The magnetization curve of a spin-(½, ½, 2) Heisenberg strip with three sites, one triangle and two squares per cell

Each cell n ∈ ℤ has spins aₙ, bₙ and cₙ of lengths ½, ½ and 2 (ħ = 1), and

H = H₀ − h Sᶻ_total, with H₀ = Σₙ [aₙ·bₙ + aₙ·cₙ + aₙ·aₙ₊₁ + bₙ·cₙ + bₙ·bₙ₊₁ + cₙ·aₙ₊₂].

Bound M, the ground state's Sᶻ per cell, for h ≥ 0.

Bounds on energies, M and h are rounded outwards (lower ones down, upper ones up). Widths come from the printed bounds.

Let e(h) be the ground-state energy per cell. At h = 4.8, the translates of

K = 0.75 a₂·b₂ + 0.25 a₃·b₃ + a₂·c₂ + a₂·a₃ + b₂·c₂ + b₂·b₃ + c₁·a₃ − 2.5 aᶻ₂ − 2.3 aᶻ₃ − 3.75 bᶻ₂ − 1.05 bᶻ₃ − 2.25 cᶻ₁ − 2.55 cᶻ₂

add up to H. The lowest sectors of K begin at −11.253 for total Sᶻ = 3 (32 states), −11.777 for 4 (17), −11.8571 for 5 (6) and −10.65 for 6 (1). So e(4.8) ≥ −11.858.

Below, L ≤ e comes in the same way from clusters of up to eight spins, with the best added operator that cancels between translates. These are separate certificates, which are not printed, and L(4.8) = −11.616 improves on the bound from K. A matrix-product state with ⟨H₀⟩ ≤ ε and magnetization m (both rounded safely) gives e ≤ U = ε − hm, rounded up. Reversing all spins shows that M ≥ 0 for h > 0. A ground state at h is a trial state at h′, so (h′ − h)M ≤ U(h) − L(h′), and the best h′ on each side gives the last column. A cluster certificate proves M = 3 for h > 7.210.

h | ε | m | U | L | proved M
0 | −4.0503 | 0 | −4.0503 | −4.532 | within ±1.04
0.6 | −3.8245 | 0.8631 | −4.3423 | −4.738 | 0 to 1.41
1.2 | −3.5352 | 1.1942 | −4.9682 | −5.29 | 0.38 to 1.61
1.8 | −3.1948 | 1.4241 | −5.7581 | −6.025 | 0.85 to 1.81
2.4 | −2.8185 | 1.6034 | −6.6666 | −6.893 | 1.14 to 1.98
3 | −2.3249 | 1.7862 | −7.6835 | −7.92 | 1.38 to 2.13
3.6 | −1.6817 | 1.9807 | −8.8122 | −9.035 | 1.59 to 2.34
4.2 | −0.3789 | 2.31 | −10.0809 | −10.239 | 1.80 to 2.51
4.8 | 0.1284 | 2.4228 | −11.501 | −11.616 | 2.10 to 2.64
5.4 | 0.6706 | 2.5292 | −12.987 | −13.084 | 2.29 to 2.71
6 | 1.2695 | 2.6342 | −14.5357 | −14.669 | 2.43 to 2.77
6.6 | 2.0034 | 2.7506 | −16.1505 | −16.261 | 2.55 to 2.84
7.2 | 3.5525 | 2.9725 | −17.8495 | −17.8533 | 2.65 to 3
7.8 | 3.75 | 3 | −19.65 | −19.65 | 3

The trial magnetization rises at every step of this grid until it saturates.

At h = 3.6, the rows 2.4 and 4.8 give (−6.893 + 8.8122)/1.2 ≤ M ≤ (−8.8122 + 11.616)/1.2. That interval depends on the cluster (a run of sites in the order a₁, b₁, c₁, a₂, …) as follows.

best of up to three clusters of each length, by the sum of both L | L(2.4) | L(4.8) | M(3.6) | width, as a part of saturation | time
b₁…a₃ | −7.446 | −11.855 | 1.13 to 2.54 | 47% | 0.7 s
a₁…a₃ | −7.059 | −11.619 | 1.46 to 2.34 | 29% | 2 s
first table (up to 8 spins) | −6.893 | −11.616 | 1.59 to 2.34 | 25% | 13 s

The rounded table can't prove an exactly flat plateau, but it limits how wide one can be. A state of magnetization M has ⟨H₀⟩ ≥ L + hM for every row of the first table. To be a ground state it must lie at or below every trial energy, which is possible only between the fields listed here for chosen values of M.

M | ⟨H₀⟩ ≥ | lowest h | highest h
0 | −4.532 | 0 | (−3.8245 + 4.532)/0.8631 ≤ 0.82
1 | −4.09 | 0 | (−2.8185 + 4.09)/(1.6034 − 1) ≤ 2.11
2 | −1.835 | (−1.835 + 2.8185)/(2 − 1.6034) ≥ 2.47 | (0.1284 + 1.835)/(2.4228 − 2) ≤ 4.65